The 5fσ level of KF²⁷⁺ at R = 0.6 bohr

An electron in ℝ³ has H = −½Δ − 19/r_A − 9/r_B in atomic units, with A and B fixed 0.6 apart. In ξ = (r_A+r_B)/0.6 and η = (r_B−r_A)/0.6, 5fσ has axial angular momentum m = 0, one node in ξ and 3 nodes in η. We enclose the 5fσ eigenvalue E.

Bounds are rounded outwards (lower ones down, upper ones up). Gaps and percentages come from the printed numbers, unless stated otherwise.

At R = 0 the level is the 5f state of charge 28, at −392/25. 2sσ, 3pσ, 4dσ and 5fσ never cross, so at large R they end at −361/8 (n = 2 on A), −361/18 (n = 3 on A), −361/32 (n = 4 on A) and −81/8 (n = 2 on B), 5fσ with parabolic numbers n₁ = 1, n₂ = 0.

With E = −(50/9)p², 2r_Ar_B(H−E) splits into
X = −∂(ξ²−1)∂ + p²(ξ²−1) − 16.8ξ on ξ > 1 and Y = −∂(1−η²)∂ + p²(1−η²) − 6η on |η| < 1.
Let α be X's second eigenvalue, and β Y's fourth. Both grow with p, and they cancel at the p of 5fσ. So any p and λ with α ≥ λ ≥ −β prove E ≥ −(50/9)p², and the reverse inequalities prove the reverse.

For a lower bound take p = 1.87 and λ = −14.05, and put ν = 16.8/2p = 840/187 and x = 3.74(ξ−1). Expand in Laguerre functions, f = e^(−x/2) Σ cₖLₖ(x). X is the diagonal 7.48(k+1/2) − ν(ν−1) − 16.8, plus D†D with D = x d/dx + x/2 − 653/187. D†D is a sum of squares that link neighbouring k. Dropping the squares that reach k ≥ 4 can only lower X + 14.05. It leaves a diagonal tail ≥ 15.2 and this form, exact in the proof and rounded here:
−14.70c₀² − 7.216c₁² + 0.2641c₂² + 7.744c₃² + (3.492c₀ + c₁)² + (2.492c₁ + 2c₂)² + (1.492c₂ + 3c₃)².
Gaussian elimination, here and below on the exact form, gives the pivots −2.50 (c₀), 4.87 (c₁), 1.39 (c₂), 2.30 (c₃). Each negative one counts an eigenvalue under λ, and with one negative pivot, α ≥ −14.05.

On series Σ (2l+1)uₗPₗ(η) of Legendre polynomials, Y − 14.05 has the form Σ [(2l+1)(l²+l−20.05)uₗ² + 6(l+1)(uₗ−uₗ₊₁)² + 3.4969(l+1)(l+2)(uₗ−uₗ₊₂)²/(2l+3)]. Dropping the squares that reach l ≥ 7 leaves a tail ≥ 35.95 and this symmetric 7×7 band matrix:
l | diagonal | to l+1 | to l+2 | pivot
0 | −11.72 | −6 | −2.331 | −11.7
1 | −31.95 | −12 | −4.196 | −28.9
2 | −31.92 | −18 | −5.995 | −27.4
3 | −2.383 | −24 | −7.771 | 8.07
4 | 69.08 | −30 | −9.537 | 18.8
5 | 183.2 | −36 | – | 44.7
6 | 330.9 | – | – | 242
With 3 negative pivots, β ≥ 14.05 and E ≥ −(50/9)(1.87)² ≥ −19.43.

For an upper bound keep every square, but set the coefficients with k ≥ 4 or l ≥ 7 to zero, which can only raise α and β. At p = 1.86, λ = −14.1 and ν = 140/31, X + 14.1 gives
−14.86c₀² − 7.419c₁² + 0.02071c₂² + 7.461c₃² + (3.516c₀ + c₁)² + (2.516c₁ + 2c₂)² + (1.516c₂ + 3c₃)² + (0.5161c₃)²,
with pivots −2.50 (c₀), 4.86 (c₁), 1.11 (c₂), −1.85 (c₃), so α < −14.1. Y − 14.1 gives Σ [(2l+1)(l²+l−20.1)uₗ² + 6(l+1)(uₗ−uₗ₊₁)² + 3.4596(l+1)(l+2)(uₗ−uₗ₊₂)²/(2l+3)]:
l | diagonal | to l+1 | to l+2 | pivot
0 | −11.79 | −6 | −2.306 | −11.8
1 | −32.15 | −12 | −4.152 | −29.1
2 | −32.26 | −18 | −5.931 | −27.8
3 | −2.860 | −24 | −7.688 | 7.48
4 | 68.47 | −30 | −9.435 | 13.6
5 | 193.8 | −36 | – | −5.84
6 | 385.1 | – | – | 1252
With 4 negative pivots, β < 14.1 and E < −19.22.

Keeping N Laguerre and L Legendre terms, and tuning p, gives these bounds on E. The spreads are the distances between the two bounds on α, and on β, at the true p.
N | L | α spread | β spread | lower | upper | gap/(−E) | time
0 | 0 | – | – | −43.6 | none | – | 3 ms
3 | 5 | 0.5 | 1 | −21.2 | −18.6 | 13% | 4 ms
4 | 7 | 0.005 | 0.01 | −19.306 | −19.282 | 0.12% | 7 ms
5 | 9 | 2×10⁻⁵ | 1×10⁻⁵ | −19.286118 | −19.286074 | 0.00023% | 6 ms
6 | 11 | 4×10⁻⁷ | 3×10⁻⁹ | −19.28608848 | −19.28608787 | 3.2×10⁻⁶% | 7 ms
The first row, with no squares, solves 6p + 8.4/p − 70.56/p² = 10.8. With long cuts but one whole group of squares omitted, the bound is −29.9 without 6(1−η) (55% too low), −26.4 without D†D (37% too low) and −22.2 without p²(1−η²) (15% too low).

Uncertified, the eigenfunctions of X and Y for 5fσ have ⟨ξ⟩ = 1.863, ⟨ξ²⟩ = 4.459, ⟨η⟩ = −0.118 and ⟨η²⟩ = 0.501. So ⟨1/r_A⟩ = (10/3)(1.863 − 0.118)/(4.459 − 0.501) = 1.47, ⟨1/r_B⟩ = (10/3)(1.863 + 0.118)/(4.459 − 0.501) = 1.67. Their unrounded values give ⟨−½Δ⟩ = 23.7 and, by the virial theorem, dE/dR = −7.3.

Stretching KF²⁷⁺ in 5fσ, cuts that reach a gap of 0.01% before rounding give:
R | p | N | L | E
0.3 | 0.86 | 5 | 7 | [−16.429, −16.428]
0.6 | 1.9 | 5 | 8 | [−19.287, −19.286]
1 | 3.1 | 4 | 10 | [−19.770, −19.768]
1.5 | 4.5 | 4 | 11 | [−18.092, −18.091]
2.5 | 6.9 | 4 | 13 | [−15.279, −15.277]
5 | 13 | 4 | 18 | [−13.184, −13.182]
At R = 1 the level is below both its limits, so neither −392/25 nor −81/8 bounds it from below.